Ground-state bootstrap of two planar rotors with cosine coupling

The angles φⱼ have period 2π, and nⱼ = −i ∂/∂φⱼ has no cut-off. H = n₁² + n₂² + V, with
  V = −2 cos φ₁ + 4 cos(φ₁ + φ₂).
Bound the ground energy E₀ on both sides.

Bounds, including derived ones, are rounded outwards (lower ones down, upper ones up). Gaps and growth factors come from the printed numbers.

The ground state is invariant under (φ₁, φ₂) → (−φ₁, −φ₂). For an angle θ, write i[H, θ] = 2κm with [θ, m] = i, and V′ = i[m, V]. The stationarity of m sin tθ is the recursion 2κt⟨m cos tθ m⟩ = ⟨V′ sin tθ⟩ − ½κt³⟨cos tθ⟩. For instance, at t = 1:
  θ = φ₁ + φ₂: κ = 2, m = 0.5n₁ + 0.5n₂, V′ = sin φ₁ − 4 sin(φ₁ + φ₂)
    ⟨m cos θ m⟩ = −0.5 + 0.125⟨cos φ₂⟩ − 0.25⟨cos(φ₁ + φ₂)⟩ − 0.125⟨cos(2φ₁ + φ₂)⟩ + 0.5⟨cos(2φ₁ + 2φ₂)⟩
  θ = φ₁: κ = 1, m = n₁, V′ = 2 sin φ₁ − 4 sin(φ₁ + φ₂)
    ⟨m cos θ m⟩ = 0.5 − 0.25⟨cos φ₁⟩ − ⟨cos φ₂⟩ − 0.5⟨cos 2φ₁⟩ + ⟨cos(2φ₁ + φ₂)⟩

For a real periodic F, H is the local energy ε = (H exp F)/exp F plus a positive form in the operators ∂ⱼ − ∂ⱼF. Take
  F = 0.6 cos φ₁ − 0.8 cos(φ₁ + φ₂)
  ∂₁F = −0.6 sin φ₁ + 0.8 sin(φ₁ + φ₂)
  ∂₂F = 0.8 sin(φ₁ + φ₂)
  ε = −0.82 − 1.4 cos φ₁ + 0.48 cos φ₂ + 0.18 cos 2φ₁ + 2.4 cos(φ₁ + φ₂) − 0.48 cos(2φ₁ + φ₂) + 0.64 cos(2φ₁ + 2φ₂)
A sum of squares proves ε ≥ −4, so E₀ ≥ −4. With more harmonics,
  F = 1.01 cos φ₁ − 0.38 cos φ₂ − 0.05 cos 2φ₁ − 0.88 cos(φ₁ + φ₂) + 0.02 cos(2φ₁ + φ₂) − 0.04 cos(2φ₁ + 2φ₂)
  ε = −1.36905 − 1.1706 cos φ₁ + 0.5176 cos φ₂ + 0.31765 cos 2φ₁ + 2.0588 cos(φ₁ + φ₂) − 0.088 cos(φ₁ − φ₂) + 0.0642 cos 2φ₂ − 0.101 cos 3φ₁ − 0.8192 cos(2φ₁ + φ₂) + 0.4152 cos(φ₁ + 2φ₂) + 0.005 cos 4φ₁ + 0.1284 cos(3φ₁ + φ₂) + 0.4468 cos(2φ₁ + 2φ₂) − 0.004 cos(4φ₁ + φ₂) − 0.1336 cos(3φ₁ + 2φ₂) + 0.0304 cos(2φ₁ + 3φ₂) + 0.009 cos(4φ₁ + 2φ₂) + 0.1408 cos(3φ₁ + 3φ₂) − 0.0048 cos(4φ₁ + 3φ₂) + 0.0064 cos(4φ₁ + 4φ₂)
Now ε ≥ −3.53, so E₀ ≥ −3.53.

At level L, an operator O combines products of up to L of V's exponentials, and of up to L − 1 with one nⱼ. Every state has ⟨O†O⟩ ≥ 0, and the ground state is stationary and has ⟨O†[H, O]⟩ ≥ 0 too. The least and greatest ⟨H⟩ that they allow bound E₀, by exactly checked semidefinite duals. The gap is from the lower bound to the best trial energy, relative to the zero-point energy, E₀ − min V ≈ 2.62.

L | operators | lower, from ⟨O†O⟩ alone | lower | upper | gap | seconds
1 | 7 | −3.68 | −3.62 | none | 0.092 | 0.06
2 | 23 | −3.403 | −3.3862 | −2.56 | 0.0030 | 0.2
3 | 51 | −3.3833 | −3.37860 | −3.299 | 1.5×10⁻⁴ | 1
4 | 91 | −3.3801 | −3.378231 | −3.354 | 6.9×10⁻⁶ | 8

Trial states give E₀ ≤ −3.09 (a product state) and E₀ ≤ −3.378213 (all |nⱼ| ≤ 15). With constraints left out at level 2:

restriction | lower | distance from the best trial energy grows by
no exponential multiplies an nⱼ | −3.436 | ×7.2
only multiples of one term's angle | −3.389 | ×1.4
⟨O†[H, O]⟩ ≥ 0 only at level 1, stationarity kept | −3.401 | ×2.9
no product of two exponentials | −3.414 | ×4.5
no new operator uses φ₁ + φ₂ | −3.52 | ×18

The constraints bound other means too. The last two columns are uncertified.

mean of | certified at level 2, with ⟨H⟩ ≤ the trial energy | an optimum of ⟨O†O⟩ ≥ 0 at level 1 | product state
cos(φ₁ + φ₂) | [−0.7607, −0.7507] | −0.76 | −0.68
cos φ₁ | [0.773, 0.787] | 0.78 | 0.84
n₁² | [0.674, 0.697] | 0.54 | 0.74
n₁n₂ | [0.297, 0.316] | 0.23 | 0 within 10⁻⁴
n₂² | [0.506, 0.542] | 0.41 | 0.58

O = −sin φ₁ − 0.5 sin(φ₁ + φ₂) has zero mean, ⟨O[H, O]⟩ ≤ 0.426 and ⟨O²⟩ ≥ 0.268, so E₁ − E₀ ≤ 1.590 (diagonalization gives 1.169). The harmonic approximation min V + ½Σω, with min V ≈ −6 and ω ≈ 1.32, 4.27, gives −3.205, which is provably too high.